Critical couplings of the well r e^(−r²), from Birman–Schwinger traces

In the continuum in three dimensions, H = −∇² − g v(r) (ħ = 1, mass ½), with v(r) = r e^(−r²). Bound states with ℓ = 0 appear at couplings g₁ < g₂ < …. Bound the first two from the sums Tₙ = Σⱼ gⱼ⁻ⁿ, then repeat for ℓ = 1 and for ℓ = 2.

Bounds are rounded outwards (lower ones down, upper ones up). Percentages come from the printed numbers.

At zero energy the radial function is f, with f″ + 2f′/r = −g v f and f(0) = 1. It decays when the Jost function D(g) = f(∞) vanishes. Expanding f = Σ(−g)ⁿfₙ gives f₀ = 1 and fₙ₊₁(r) = ∫₀^r s v(s) [1 − s/r] fₙ(s) ds, and these nested integrals were enclosed with piecewise Taylor polynomials in 0.2 s. With D = Σ(−g)ⁿdₙ:

d₁ = ∫ r v dr = √π/4 ≈ 0.4431135
d₂ ≈ 0.03567477, d₃ ≈ 0.001180477, d₄ ≈ 0.00002122946, d₅ ≈ 2.397280×10⁻⁷

Decimals are shown rounded, and later steps use unrounded values. D is the determinant Π(1 − g/gⱼ) of a positive kernel, so T₁ = d₁, T₂ = d₁T₁ − 2d₂, and so on by Newton's identities:

T₂ ≈ 0.19634954 − 0.071349541 ≈ 0.12500000
T₃ ≈ 0.055389183 − 0.015807971 + 0.0035414312 ≈ 0.043122643
T₄ ≈ 0.019108224 − 0.0044593463 + 0.00052308528 − 0.000084917846 ≈ 0.015087045
T₅ ≈ 0.0052862335

Positivity means Tₙ^(−1/n) < g₁ < Tₙ₋₁/Tₙ. By Bonferroni's inequalities, the first zero of D cut off at order n is a lower bound for odd n and an upper one for even n. A validated node count gives 2.85346822 < g₁ < 2.85346823, and brackets give each printed bound's relative error, from the middle of that interval.

n | Tₙ^(−1/n) | Tₙ₋₁/Tₙ | zero at order n
1 | 2.25 (21%) | none | 2.25 (21%)
2 | 2.828 (0.89%) | 3.55 (24%) | 2.97 (4.1%)
3 | 2.8516 (0.065%) | 2.899 (1.6%) | 2.8483 (0.18%)
4 | 2.85330 (0.0059%) | 2.8583 (0.17%) | 2.85364 (0.0060%)
5 | 2.853453 (0.00053%) | 2.85403 (0.020%) | 2.8534645 (0.00013%)

Four traces also define a 2×2 Ritz problem, (T₁ − gT₂)(T₃ − gT₄) = (T₂ − gT₃)², or g² − 49.20319g + 132.3501 = 0. Its roots G₁ ≈ 2.8556 and G₂ ≈ 46.348 give g₁ ≤ 2.8556, 2.3 times closer than T₃/T₄, and g₂ ≤ 46.4. Taking G₂⁻⁴ ≈ 2.17×10⁻⁷ out of T₄ raises that trace's bound from 2.853309 to g₁ ≥ 2.853320, which removes 6.9% of its error. Taking G₁⁻² ≈ 0.12263 out of T₂ gives g₂ ≥ 20.5, which is 13% below the node count's g₂ ≈ 23.503.

For ℓ = 1, the kernel is [1 − (s/r)³]/3:
d₁ = ∫ r v dr/3 = √π/12 ≈ 0.1477045
d₂ ≈ 0.007122353, d₃ ≈ 0.0001692467, d₄ ≈ 2.388094×10⁻⁶
T₂ ≈ 0.021816616 − 0.014244707 ≈ 0.007571909
T₃ ≈ 0.00111840493 − 0.00105200355 + 0.00050774000 ≈ 0.0005741414
T₄ ≈ 0.00008480326 − 0.00005392981 + 0.00002499849 − 9.552377×10⁻⁶ ≈ 0.00004631956
Then g² − 118.2720g + 1302.537 = 0, so 12.122 ≤ g₁ ≤ 12.30 and, from T₂, 32.4 ≤ g₂ ≤ 106.0.

For ℓ = 2, the kernel is [1 − (s/r)⁵]/5:
d₁ = ∫ r v dr/5 = √π/20 ≈ 0.08862269
d₂ ≈ 0.003015822, d₃ ≈ 0.00005523317, d₄ ≈ 6.342768×10⁻⁷
T₂ ≈ 0.0078539816 − 0.0060316433 ≈ 0.001822338
T₃ ≈ 0.000161500530 − 0.000267270235 + 0.000165699518 ≈ 0.00005992981
T₄ ≈ 5.311141×10⁻⁶ − 5.495847×10⁻⁶ + 4.894912×10⁻⁶ − 2.537107×10⁻⁶ ≈ 2.173099×10⁻⁶
Then g² − 226.2266g + 5400.295 = 0, so 26.04 ≤ g₁ ≤ 27.13 and, from T₃, 46.7 ≤ g₂ ≤ 200.

In these two cases node counts give g₁ ≈ 12.145 and 26.246, and g₂ ≈ 41.352 and 63.959, so g₂/g₁ goes from 8.24 to 3.40 and 2.44. Bargmann's 1/T₁ now falls short of g₁ by 44% and 57%, and T₂^(−1/2) by 5.4% and 11%. These intervals don't order the second ℓ = 0 level and the first ℓ = 2 level, which the node count puts at g ≈ 23.503 and 26.246.